Free energy of the spin-½ XXZ model on the square–octagon lattice at T = 4

The infinite square–octagon lattice has sites A, B, C and D in each cell (x,y). The bonds are A–B, A–C, A–D(0,−1), B–C(−1,0), B–D, C–D and their translates, where a bare letter means cell 0. Each site has Pauli matrices X, Y, Z, and H is the sum of −XᵢXⱼ − YᵢYⱼ + 2 ZᵢZⱼ over bonds. Bound f = −T ln tr e^(−H/T) per site.

Bounds are rounded outwards (lower ones down, upper ones up). Gaps and their scale Δ come from the printed numbers, and Δ is rounded up.

Cover the lattice with copies of a tile of N sites. The product of their Gibbs states gives Nf ≤ −T ln tr e^(−H_tile/T) + ⟨cut bonds⟩ (Gibbs–Bogoliubov). For a lower bound, put bonds related by H's symmetries in one class, and divide each coupling in the tile by the share of its class that the tiles keep. H is then the mean of that tiling's symmetric images, and as f is concave in H, Nf is at least the scaled tile's free energy.

The tile 1 = A, 2 = B, 3 = C, 4 = D has these levels, with Sᶻ = ΣZᵢ/2.
Sᶻ = 0: on ↑↑↓↓, ↑↓↑↓, ↑↓↓↑, ↓↑↑↓, ↓↑↓↑, ↓↓↑↑, [0, 0, −2, −2, 0, 0; 0, 0, −2, −2, 0, 0; −2, −2, −8, 0, −2, −2; −2, −2, 0, −8, −2, −2; 0, 0, −2, −2, 0, 0; 0, 0, −2, −2, 0, 0] gives −4 − 4√3, −8, 0 (×3), −4 + 4√3
Sᶻ = ±1: on ↑↑↑↓, ↑↑↓↑, ↑↓↑↑, ↓↑↑↑, [0, −2, −2, 0; −2, 0, 0, −2; −2, 0, 0, −2; 0, −2, −2, 0] gives −4, 0 (×2), 4
Sᶻ = ±2: 8
The trace is e^(2.73205) + e^(2) + 2e^(1) + 7 + e^(−0.732) + 2e^(−1) + 2e^(−2) ≈ 36.677, and the cut bonds average zero, so f ≤ −3.6021. It lacks a class of bond, and so gives no lower bound.

These are the bounds from the most compact tiles found, with times that leave out that search.
N | bonds kept | f ≥ | f ≤ | time
4 | 4 of 6 | – | −3.6021 | 0.01 s
8 | 9 of 12 | −4.6968 | −3.6804 | 0.04 s
12 | 14 of 18 | −4.2422 | −3.6897 | 3 s

Now order the sites by y, then x, then letter. Give each a shield, a few earlier sites, and let h be its bonds to earlier sites. By strong subadditivity, f is at least the mean over sites of ⟨h⟩ − T[S(site and shield) − S(shield)]. Each term alone is at least −T ln λmax(R), where R is e^(−h/T) traced over the site.
A has the earlier neighbour D(0,−1), and R = 2.466. Its shield then grows by C(−1,0), D(1,−1), D(−1,0), D(2,−1).
B has the earlier neighbours A, C(−1,0), and R has eigenvalues 2.000, 2.751, 3.606 (×2). Its shield then grows by D(1,−1), D(−1,0), D(2,−1).
C has the earlier neighbour A, and R = 2.466. Its shield then grows by B, D(1,−1), D(2,−1), D(−1,0).
D has the earlier neighbours C, B, and R has eigenvalues 2.000, 2.751, 3.606 (×2). Its shield then grows by D(−1,0), D(−2,0), D(1,−1).
So −ln(2.466 × 3.606 × 2.466 × 3.606) gives f ≥ −4.38. The Markov entropy decomposition instead minimizes that mean over density matrices that agree wherever their images under H's symmetries overlap, with shields grown to k sites. Its gap to the best tiling's f ≤ −3.6897 is given relative to Δ = 1.24, the most that the best lower bound lets f lie below −T ln 2.
k | unknown averages | f ≥ | gap/Δ | time
1 | 8 | −4.2429 | 45% | 0.3 s
2 | 10 | −4.0724 | 31% | 0.2 s
3 | 64 | −4.0260 | 27% | 0.3 s
4 | 243 | −4.0098 | 26% | 0.8 s
5 | 945 | −4.0073 | 26% | 5 s

These are some uncertified averages in the density matrices that attain those bounds, with a dash where none of them holds the sites.
average | k = 1 | k = 2 | k = 5
⟨XX⟩ on A, B | 0.333 | 0.308 | 0.303
⟨ZZ⟩ on A, B | −0.609 | −0.569 | −0.527
⟨XX⟩ on A, D(0,−1) | 0.332 | 0.291 | 0.298
⟨ZZ⟩ on A, D(0,−1) | −0.602 | −0.578 | −0.483
⟨ZZ⟩ on A, C(−1,0) | 0.665 | 0.460 | 0.233
⟨ZZ⟩ on D(0,−1), C(−1,0) | – | −0.734 | −0.127
⟨ZZ⟩ on C, B | 0.669 | 0.400 | 0.352

With translations as the only lattice symmetry, k = 4 gives −4.0136. For comparison, the high-temperature series −T ln 2 − (9/2)T⁻¹ − 3T⁻² + (27/4)T⁻³ is no bound. It is set beside the bounds on f here.
T | k = 4 ≥ | tiles ≤ | series
16 | −11.384 | −11.317 | −11.382
8 | −6.150 | −6.008 | −6.141
4 | −4.010 | −3.689 | −3.980
2 | −3.595 | −2.968 | −3.543
1 | −3.695 | −2.840 | −1.443